How low can the lattice energy of rigid-ion Ce₂N₂S be, over all crystal structures?

Ions are modelled as classical hard spheres with central point charges: Ce⁴⁺ of radius 0.95 Å, N³⁻ of radius 1.45 Å and S²⁻ of radius 1.85 Å. Two ions that don't overlap have the energy Z_i Z_j/r, with r in Å, so the unit is e²/(4πε₀ Å), about 14.4 eV. The radii only define a model, which needn't reproduce a real compound. Bound E₀, the infimum of the Ewald energy per formula unit over all periodic arrangements with the composition Ce₂N₂S, at any density and with any cell.

Bounds are rounded outwards (lower ones down, upper ones up). Gaps come from the printed bounds.

Onsager spreads each charge over its ion's surface. By Newton's theorem no pair energy changes, and the total with the self-energies Z²/(2R) is a nonnegative field energy. So E₀ ≥ −(32/0.95 + 18/1.45 + 4/1.85)/2 ≈ −(33.6842 + 12.4138 + 2.1622)/2 ≥ −24.14. Shells of like sign may overlap, since that only lowers their repulsion. So the cations' shells can grow by δ if the anions' shrink by δ. The best δ solves 32/(0.95 + δ)² = 18/(1.45 − δ)² + 4/(1.85 − δ)², and δ = 0.39 gives E₀ ≥ −(32/1.34 + 18/1.06 + 4/1.46)/2 ≈ −(23.8806 + 16.9811 + 2.7397)/2 ≥ −21.81.

The contact distances are Ce–Ce 1.9, Ce–N 2.4, Ce–S 2.8, N–N 2.9, N–S 3.3, S–S 3.7, and the radius ratios are 0.66 and 0.51. Each structure type (or its antitype) below has its free parameters tuned within a range and is shrunk until ions touch. Only the nearest shells are listed.
type | N around Ce | S around Ce | touching, to 0.5% | volume (Å³) | E, at most
La₂O₂S (c/a = 1.61) | 4 at 2.40, 1 at 4.10 | 3 at 2.93, 3 at 4.99 | Ce–N, N–S | 91.9 | −18.12
The first is P-3m1 with a = 4.040 and c/a = 1.61, Ce at (1/3, 2/3, 0.272), N at (1/3, 2/3, 0.641), S at (0, 0, 0).
The La₂O₂S type lies 3.69 above the better smearing bound. No shells overlap in it, so all of that is field energy.

More generally, replace each pair energy by a smooth h_ij(r) that is no larger beyond contact. If the matrix of Fourier transforms ĥ_ij(k) is positive semidefinite, the sum of h over all pairs and self-pairs is a sum of squares over k, so E₀ ≥ −[2h_CeCe(0) + 2h_NN(0) + h_SS(0)]/2. A semidefinite program takes h_ij as a Gaussian-smoothed pair energy plus a polynomial in r² times a Gaussian, and interval arithmetic verifies it. Its dual is the relaxed optimum, a set of neighbour shells (uncertified, and counted only above 0.02 neighbours) that no crystal need have. Gaps are relative to the best lattice energy found.
method | N touching Ce | S touching Ce | h_CeCe(0), h_NN(0), h_SS(0) | lower bound | gap | seconds (per Gaussian width)
ionic radii | – | – | 16.8421, 6.2069, 2.1622 | −24.14 | 33% | –
shifted radii | – | – | 11.940, 8.491, 2.740 | −21.81 | 20% | –
degree 3 | 7.35 | 2.06 | 10.787, 7.743, 2.598 | −19.83 | 9.4% | 1.4
degree 7 | 6.69 | 1.84 | 10.010, 8.132, 2.621 | −19.46 | 7.4% | 2.2
degree 15 | 6.59 | 1.8 | 9.748, 8.317, 2.667 | −19.40 | 7.1% | 4.2
degree 23 | 6.59 | 1.8 | 9.745, 8.319, 2.668 | −19.40 | 7.1% | 7.2
So −19.40 ≤ E₀ ≤ −18.12.

nearest shells | relaxed optimum | La₂O₂S type
Ce around Ce | 12 at 3.51, 10.4 at 5.20 | 3 at 3.77, 6 at 4.04
N around Ce | 6.59 at 2.40, 6.53 at 4.22 | 4 at 2.40, 1 at 4.10
S around Ce | 1.8 at 2.80, 1.39 at 4.74 | 3 at 2.93, 3 at 4.99
N around N | 9.02 at 2.90, 16.7 at 4.51 | 3 at 2.97, 6 at 4.04
S around N | 2.54 at 3.30, 4.68 at 4.94 | 3 at 3.30, 3 at 4.78
S around S | 4.98 at 6.69, 8.2 at 8.91 | 6 at 4.04, 2 at 6.50
Without the hard cores between like charges, the bound falls to −19.48, and the optimum has N–N pairs at 2.80.